Counting the bound states of a hollow exponential well

In the continuum in three dimensions, H = −∇² + V(r) (ħ = 1, mass ½), with V(r) = −30r e^(−r). For E = 0, −3 and −6, limit the number N(ℓ) of levels below E with angular momentum ℓ, and the total Σ(2ℓ + 1)N(ℓ).

Limits and their constants are rounded outwards to the digits shown (lower ones down, upper ones up), before being turned into whole counts. The tables' limits and the percentages come from the printed numbers.

In t = ln r, N(ℓ) counts the levels of −d²/dt² − q below −λ², where λ = ℓ + ½ and q = r²(E − V). At E = 0, q = 30r³e^(−r), which peaks at r ≈ 3.0. As q ≤ 40.33 ≤ 6.5², only ℓ ≤ 5 can count (Hardy). Each nodal interval needs its own share of ∫q₊^p dt, where q₊ = max(q, 0) (Bargmann for p = 1, otherwise Glaser–Martin–Grosse–Thirring):
∫q₊ dt = 60, times 1/2, gives N ≤ 30.00/λ
∫q₊² dt = 3375/2 = 1687.5, times 3/16, gives N ≤ 316.5/λ³
∫q₊⁴ dt = 7893703125/4096 ≈ 1927200, times 945/8192, gives N ≤ 222400/λ⁷
Solvable wells in t, with y ∝ r^b, give both limits. Pöschl and Teller's c + Ay/(1 + y)² has ⌈(√(A + b²/4) − 2√(λ² − c))/b − ½⌉ levels. A negative count means none. Interval arithmetic proves:
(a) Aimed at ℓ = 4, y = (r/2.9)² allows q ≥ −22.21 + 248y/(1 + y)², so N ≥ ⌈7.389 − √(λ² + 22.21)⌉.
(b) Aimed at ℓ = 0, y = (r/2.6)^(5/2) allows q ≥ −3.9 + 160y/(1 + y)², so N ≥ ⌈4.584 − 4√(λ² + 3.9)/5⌉.
(c) Aimed at ℓ = 4, y = (r/2.9)³ allows q ≤ 8.09 + 136y/(1 + y)², so N ≤ ⌈3.420 − 2√(λ² − 8.09)/3⌉ for λ² > 8.09.
(d) Aimed at ℓ = 0, y = (r/2.8)^(5/2) allows q ≤ 0.06 + 172y/(1 + y)², so N ≤ ⌈4.770 − 4√(λ² − 0.06)/5⌉.
The table has the three integral limits that depend on λ, which are to be rounded down, and the lettered ones, which are to be rounded up. Then come the range that all the limits prove, and the true N from a validated node count.
ℓ | p=1 | p=2 | p=4 | (a) | (b) | (c) | (d) | proved | N
0 | 60.0 | 2540 | 28500000 | 2.64 | 2.95 | none | 4.43 | 3–5 | 4
1 | 20.0 | 93.8 | 13100 | 2.44 | 2.60 | none | 3.59 | 3–4 | 4
2 | 12.0 | 20.3 | 365 | 2.05 | 2.03 | none | 2.78 | 3 | 3
3 | 8.58 | 7.39 | 34.6 | 1.51 | 1.36 | 2.07 | 1.98 | 2 | 2
4 | 6.67 | 3.48 | 5.96 | 0.87 | 0.65 | 1.10 | 1.18 | 1–2 | 1
5 | 5.46 | 1.91 | 1.47 | 0.14 | −0.10 | 0.29 | 0.38 | 1 | 1
The total, 65, is bracketed by 3 + 9 + 15 + 14 + 9 + 11 = 61 and 5 + 12 + 15 + 14 + 18 + 11 = 75. For ℓ ≤ 5, Bargmann alone allows 345, and all the integrals 267. Numerically, as λ rises from ½, N drops at λ ≈ 1.6731, 3.1367, 4.4829 and 5.7558. These have Σλ ≈ 15.0485 and Σλ³ ≈ 316.320, which are 50% and 99.9% of their Lieb–Thirring limits, 30.00 and 316.5.

At E = −3, q = 30r³e^(−r) − 3r², which peaks at r ≈ 2.2 and vanishes at 0.112 and 3.58. As q ≤ 20.88 ≤ 5.5², only ℓ ≤ 4 can count. The integrals are about 22.403, 331.65 and 102600, so N ≤ 11.21/λ, 62.19/λ³ and 11840/λ⁷.
Morse's c + A(2y − y²) has ⌈(√A − √(λ² − c))/|b| − ½⌉ levels.
(a) Aimed at ℓ = 3, y = (r/2.2)^(5/4) allows q ≥ −13.3 + 34(2y − y²), so N ≥ ⌈4.164 − 4√(λ² + 13.3)/5⌉.
(b) Aimed at ℓ = 0, y = (r/2.3)^(3/2) allows q ≥ −2.62 + 20(2y − y²), so N ≥ ⌈2.481 − 2√(λ² + 2.62)/3⌉.
(c) Aimed at ℓ = 3, y = (r/2.1)⁴ allows q ≤ 5.76 + 64y/(1 + y)², so N ≤ ⌈1.562 − √(λ² − 5.76)/2⌉ for λ² > 5.76.
(d) Aimed at ℓ = 0, y = (r/1.9)³ allows q ≤ 96y/(1 + y)², so N ≤ ⌈2.805 − 2λ/3⌉.
ℓ | p=1 | p=2 | p=4 | (a) | (b) | (c) | (d) | proved | N
0 | 22.5 | 498 | 1520000 | 1.21 | 1.35 | none | 2.48 | 2–3 | 2
1 | 7.48 | 18.5 | 693 | 1.009 | 1.009 | none | 1.81 | 2 | 2
2 | 4.49 | 3.99 | 19.4 | 0.62 | 0.49 | 1.22 | 1.14 | 1–2 | 1
3 | 3.21 | 1.46 | 1.85 | 0.12 | −0.09 | 0.29 | 0.48 | 1 | 1
4 | 2.50 | 0.69 | 0.32 | −0.47 | −0.71 | −0.34 | −0.19 | 0 | 0
The total, 20, is bracketed by 2 + 6 + 5 + 7 = 20 and 3 + 6 + 10 + 7 = 26.

At E = −6, q = 30r³e^(−r) − 6r², which peaks at r ≈ 1.7 and vanishes at 0.259 and 2.54. As q ≤ 9.59 ≤ 3.5², only ℓ ≤ 2 can count. The integrals are about 8.6876, 59.411 and 3873.1, so N ≤ 4.344/λ, 11.14/λ³ and 446.8/λ⁷.
(a) Aimed at ℓ = 0, y = (r/1.8)² allows q ≥ −0.61 + 9.1(2y − y²), so N ≥ ⌈1.008 − √(λ² + 0.61)/2⌉.
(b) Aimed at ℓ = 2, y = (r/1.6)⁴ allows q ≤ 1.06 + 36.4y/(1 + y)², so N ≤ ⌈1.090 − √(λ² − 1.06)/2⌉ for λ² > 1.06.
(c) Aimed at ℓ = 0, y = (r/1.4)⁴ allows q ≤ 56y/(1 + y)², so N ≤ ⌈1.437 − λ/2⌉.
ℓ | p=1 | p=2 | p=4 | (a) | (b) | (c) | proved | N
0 | 8.69 | 89.2 | 57200 | 0.54 | none | 1.19 | 1–2 | 1
1 | 2.90 | 3.31 | 26.2 | 0.16 | 0.55 | 0.69 | 1 | 1
2 | 1.74 | 0.72 | 0.74 | −0.31 | −0.04 | 0.19 | 0 | 0
The total, 4, is bracketed by 1 + 3 = 4 and 2 + 3 = 5.